Bounds on the barrier to linearity of H₂Se⁺

H₂Se⁺ lies in the yz plane, with z pointing from Se along the bisector of its two equal bonds. The geometries, and the symmetries whose lowest states are wanted, are (each labelled in its own group):
∠HSeH | Se–H | state | configuration
92° | 1.49 Å | ²B₁ in C₂v | 8a₁² 4b₂² 9a₁² 4b₁¹
160° | 1.51 Å | ²B₁ in C₂v | 8a₁² 4b₂² 9a₁² 4b₁¹
180° | 1.48 Å | ²B₃u in D₂h | 6ag² 3b₂u² 3b₁u² 3b₃u¹

At each geometry Ĥ is the Coulomb Hamiltonian of 7 electrons (28 more are frozen) in 6 orbitals: the highest occupied orbitals of restricted Hartree–Fock in cc-pVTZ, and the virtual combinations that complete the STO-3G space by largest overlap. Its rounded integrals define a finite-basis problem, not the continuum one. Bound the energy differences, in mEh, from k Lanczos steps on each Hartree–Fock (HF) determinant. Bounds are rounded outwards. Widths are taken from the printed bounds; other table entries, intermediate steps and diagnostics use unrounded values.

As exceptions, Ritz differences, bounds on differences and percentages based on them come from bounds that are already rounded. The percentage after “at least” is rounded down.

Count each spectrum from its own HF energy (−2400.722 Eh at 92°), so that the first Lanczos element is a₁ = 0. Later diagonal elements are a_k, and off-diagonal ones b_k. β is the second level rounded down, proved by an untimed Cholesky factorization of the whole matrix with its lowest state lifted. Percentages are the largest uncertified weights of excitations.
∠HSeH | HF energy | states | second level | β | largest part of b₁² | b₁ | a₂ | b₂
92° | 0 | 49 | 76% 4b₂ → 5b₂ | 404 | 25% 4b₂ 9a₁ → 5b₂ 10a₁ | 204.51 | 1268.66 | 423.85
160° | 98.7155 | 49 | 91% 9a₁ → 10a₁ | 172 | 25% 4b₂² → 10a₁² | 201.31 | 1232.75 | 490.65
180° | 123.76429 | 27 | 76% 3b₁u² → 7ag² | 506 | 35% 3b₂u² → 7ag² | 188.76 | 1320.01 | 511.75

The lowest Ritz value U is an upper bound, and Temple's U − σ²/(β − U) a lower one. Lehmann's, the best from the same moments, is the lowest level after adding the diagonal element that makes β an eigenvalue. Take k = 2. At 92°, U = 1268.66/2 − √(1268.66²/4 + 204.51²) ≈ −32.15, with the residual σ = 423.85×32.15/√(204.51² + 32.15²) = 65.82, so Temple gives −32.15 − 65.82²/436.15 ≈ −42.1. Lehmann's extra element is 404 + 423.85²/(1268.66 − 404 + 204.51²/404) = 589.6, which gives −40.9. At 180°, U = 1320.01/2 − √(1320.01²/4 + 188.76²) ≈ −26.46, with the residual σ = 511.75×26.46/√(188.76² + 26.46²) = 71.04, so Temple gives −26.46 − 71.04²/532.46 ≈ −36.0. Lehmann's extra element is 506 + 511.75²/(1320.01 − 506 + 188.76²/506) = 802.1, which gives −34.3.

To enclose the difference between 180° and 92° (uncertified, 128.2), start from that of the HF energies, add a bound on the first one's correlation energy, and subtract the opposite bound on the second's. The correlation energies shown use Lehmann's bound:
k | ms | correlation, 92° | correlation, 180° | Ritz difference (no bound) | Temple | Lehmann | width/difference
1 | 0.2 | [−103.6, 0] | [−70.5, 0] | 123.8 | [53.2, 227.4] | [53.2, 227.4] | 1.4
2 | 0.3 | [−40.9, −32.1] | [−34.3, −26.4] | 129.5 | [119.8, 139.5] | [121.5, 138.3] | 0.13
3 | 0.4 | [−35.7, −34.4] | [−31.5, −29.7] | 128.46 | [125.4, 130.0] | [126.6, 129.8] | 0.025
4 | 0.5 | [−35.18, −34.86] | [−30.83, −30.58] | 128.04 | [127.69, 128.59] | [127.79, 128.37] | 0.0045
6 | 0.6 | [−35.107, −35.093] | [−30.698, −30.693] | 128.16 | [128.158, 128.194] | [128.159, 128.179] | 0.00016

Against the uncertified −35.104 and −30.695, the printed upper bounds at k = 4 are off by 0.244 and 0.115, which cancel to 0.129 in their difference. In the enclosure they add, along with Lehmann's 0.076 and 0.135, to 0.57 before its own rounding. The first row to prove that 180° lies above 92° is k = 1. Correlation within this space raises the difference by at least 3.5%.

∠HSeH | largest weights (uncertified) | correlation, k = 6 | above 92° | kJ/mol | CCSD(T), kJ/mol
92° | 97% ROHF | [−35.107, −35.093] | 0 | 0 | 0
160° | 96% ROHF and 1.0% 4b₂² → 10a₁² | [−37.37, −37.17] | [96.438, 96.653] | [253.19, 253.77] | 240.4
180° | 97% ROHF and 1.4% 3b₂u² → 7ag² | [−30.698, −30.693] | [128.159, 128.179] | [336.48, 336.54] | 304.2

No other symmetry of the same spin in this space falls below these bounds. So in this model any path from 92° through the 180° geometry climbs at least 336.48 kJ/mol; other paths are not bounded. The last column, uncertified, correlates the valence electrons in all of cc-pVTZ. It puts 180° 9.6% below the middle of its interval, an effect of the small space that the bounds do not cover.